Can H₅⁴⁺ as a square pyramid hold together at any size?

Nuclei 1–4 (charge 1) are at height z = 0, 0.7a from the z axis, at azimuths 0°, 90°, 180° and 270°; nucleus 5 (charge 1) is at (0,0,1.2a). They are held fixed. An electron in ℝ³, at distances r₁, …, r₅ from them, has H = −½Δ − 1/r₁ − … − 1/r₅ in atomic units. Does its ground energy E(a), plus the nuclear repulsion, ever fall below hydrogen's −0.5? If the charges are multiplied by t, below which t* does some size fall under the scaled atom's −0.5t²?

Bounds are rounded outwards (lower ones down, upper ones up), with coefficients of −1/a² rounded up and sizes after "up to" rounded down. The gap comes from the printed bounds.

The point group C₄v makes the sites within {1–4} equivalent. The repulsion is u/a with u = 4/0.990 + 4/1.39 + 2/1.4, which with exact distances is between 8.34 and 8.35. So H₅⁴⁺ can be bound only where B = a(−0.5 − E) exceeds u.

Large a. For any vector field F, ‖∇ψ + Fψ‖² ≥ 0 shows that E is above the least value of W = potential + ½div F − ½F². Take F radial, of size Z(1 − r²/(0.49a)²), within 0.49a of each nucleus Z, and zero elsewhere. There the other charges Z′, at distances xa, attract by at most Φ/a + Gr/a², with Φ = Σ Z′/x and G = Σ Z′/(x(x − 0.49)). So W ≥ −Z²/2 − Φ/a − Gr/a² + (Z²r²/2 − 2Zr)/(0.49a)². Minimizing over r leaves −Z²/2 − Φ/a − (2 + 0.2401G/Z)²/(0.4802a²). Outside, W is harmonic, and it jumps up on leaving a sphere, so it is no lower. With exact distances and Φ and G rounded up, E is above the least of these:
site 1: Φ = 2/0.990 + 1/1.39 + 1/1.4 ≈ 3.46 and G = 2/(0.990×0.4999) + 1/(1.39×0.899) + 1/(1.4×0.91) ≈ 5.63, giving −0.5 − 3.46/a − 23.4/a²;
site 5: Φ = 4/1.39 ≈ 2.88 and G = 4/(1.39×0.899) ≈ 3.21, giving −0.5 − 2.88/a − 16/a².

Small a. E rises with a (Lieb–Simon) from the united atom's −12.5, so B ≤ u up to a = 8.34/12 ≥ 0.69. Birman–Schwinger floors carry that on. They keep 3 shells of Sturmians a site, and overstate the attraction by giving all later shells the next one's strength, 1/4:
E(0.69) ≥ −5.42 covers a ≤ 8.34/4.92, so up to 1.6.
E(1.6) ≥ −3.1 covers a ≤ 8.34/2.6, so up to 3.2.
E(3.2) ≥ −2.09 covers a ≤ 8.34/1.59, so up to 5.2.
From 5.2 on, the large-a formula gives B ≤ 8.0 ≤ 8.34. So no size of this H₅⁴⁺ is bound. With 1 and 2 shells the steps only get to 2 and 3.7. It takes 3 steps with 3 shells (30 ms) and 3 steps with 4 shells (40 ms).

Charges times t, at size a/t, have t² times the energy and t³ times the repulsion, so t* = sup B/u. (Below it the cluster beats one atom and bare nuclei, though it may still break up in other ways.) The floors below use 16 shells, or where starred Neumann bracketing with a sphere around each nucleus. Between rows E rises, and a²E lies above its chord, being a minimum of functions linear in a. That gives a ceiling on B throughout the stretch from the row before. The last column, from Gaussians, is uncertified.
a | E ≥ | B ≤ | B ≤, throughout | B ≈
0.5 | −6.489 | 3.00 | 3.25 | 2.99
1 | −4.253 | 3.76 | 3.76 | 3.75
1.5 | −3.192 | 4.04 | 4.04 | 4.04
2 | −2.571 | 4.15 | 4.15 | 4.14
2.5 | −2.163 | 4.16 | 4.17 | 4.15
3 | −1.874 | 4.13 | 4.16 | 4.12
4 | −1.497 | 3.99 | 4.13 | 3.98
5 | −1.267 | 3.84 | 3.99 | 3.81
6 | −1.120 | 3.72 | 3.84 | 3.67
8 | −0.9561 | 3.65 | 3.76 | 3.52
10 | −0.8746 | 3.75 | 3.77 | 3.48
12 | −0.8282 | 3.94 | 3.94 | 3.46
15 | −0.7908 | 4.37 | 4.37 | 3.46
20 | −0.7296* | 4.60 | 4.69 | 3.46
Beyond 20, the large-a formula gives B ≤ 4.63. At a = 2.5 a Sturmian trial function has E ≤ −2.16, so B reaches 4.15. The ceiling 4.69 comes from 15 ≤ a ≤ 20, where B is really about 3.46, so most of the slack there is in the floors. So 4.15/8.35 ≤ t* ≤ 4.69/8.34, or t* is in [0.497, 0.563], a gap of 13% of the lower end.